Exactly solvable pieces for the SU(3) Heisenberg model on the hyperhoneycomb lattice, J = (1, 1/3)

SU(3) spins, each with three colours, sit on the infinite hyperhoneycomb lattice (the three-coordinated net (10,3)-b). Its 3D cell has four sites (A1 to A4), and A2(0,1,0) is A2 shifted by (0,1,0) cells. Each cell's six bonds form two symmetry classes:
class 1, J₁ = 1: A1–A4, A2–A3 (making dimers)
class 2, J₂ = 1/3: A1–A2, A1–A2(0,1,0), A3–A4(0,0,−1), A3–A4(1,0,−1) (making chains)
H = Σ J Pᵢⱼ counts each bond once, and Pᵢⱼ swaps two sites' colours. Bound the ground-state energy per site, e.

Decimal bounds are rounded outwards (lower ones down, upper ones up). Gaps and percentages come from the printed numbers.

Let pₖ be the mean of ⟨P⟩ over class k. The classes have 1/2 and 1 bonds per site, so e = (1/2)p₁ + (1/3)p₂. An operator inequality on a small piece, averaged over its symmetry copies, constrains p₁ and p₂ in any state. Minimizing e under such constraints gives a lower bound. A piece's sites are numbered as listed. The sum C of all swaps within a set equals Σ (column − row) over the boxes of its Young diagram, which has at most three rows, and subsets' diagrams combine by the Littlewood–Richardson rule. Diagrams are given by row lengths, in the order of the C terms.

Single bonds allow −1 ≤ p₁, p₂ ≤ 1, so e ≥ −5/6, with the optimum p = (−1, −1).

Stars.
(a) On the three-arm star {A1, A2, A4, A2(0,1,0)}, P₁₂+P₁₃+P₁₄ = C(1…4) − C(2…4) has minimum −2, at [2,1,1] [2,1] (C = −2, 0), and next −1, at [3,1] [3] (C = 2, 3). Its bonds 1–3 (class 1) and 1–2, 1–4 (class 2) give p₁ + 2p₂ ≥ −2, which the last optimum's −3 violates.
By p₁ ≥ −1 and (a), e = (1/3)p₁ + (1/6)(p₁ + 2p₂) ≥ −1/3 − 1/3 = −2/3, now at p = (−1, −1/2).

Trial states give upper bounds.
A group of n sites, antisymmetrized in n colours, has P = −1 inside. Between groups of n and m sites with s colours in common, ⟨P⟩ = s/(nm).
Colour {A1, A4} with 1,2 and {A2, A3} with 1,3, and repeat in every cell. Then p₁ = −1 and p₂ = 1/4, so e ≤ −5/12 < −0.4166.
Random colours have e = 5/18, and the trial state gains 25/36 on that.

Each row keeps the pieces above it, except in the last column. Gaps run from the exact fractions above to the −5/12 of the trial state, relative to that gain.
pieces added | inequalities kept for these pieces (the strongest for each left side) | e ≥ | gap | e ≥ from these and single bonds
single bonds | 4 | −0.8334 | 60% | −0.8334
stars | 3 | −0.6667 | 36% | −0.6667
Of the inequalities kept in all rows together, two aren't printed above, as no bound in the table needs them.

So −0.6667 ≤ e ≤ −0.4166. The trial state leaves slack 0 in p₁ ≥ −1 and 3/2 in (a). Multiplied by 1/3 and 1/6, that is 0% and 100% of the gap of 1/4. With e ≤ −5/12, the inequalities above force p₁ ≤ −0.250; −0.875 ≤ p₂ ≤ 0.250. Separable pairs have p₁ ≥ 0, so there are entangled bonds in class 1.

Varying J₂ alone needs no new inequality. The bound is then a broken line:
J₂ | optimal p | e ≥
0 to 1 | (−1, −1/2) | −1/2 − (1/2)J₂
1 to 2 | (0, −1) | −J₂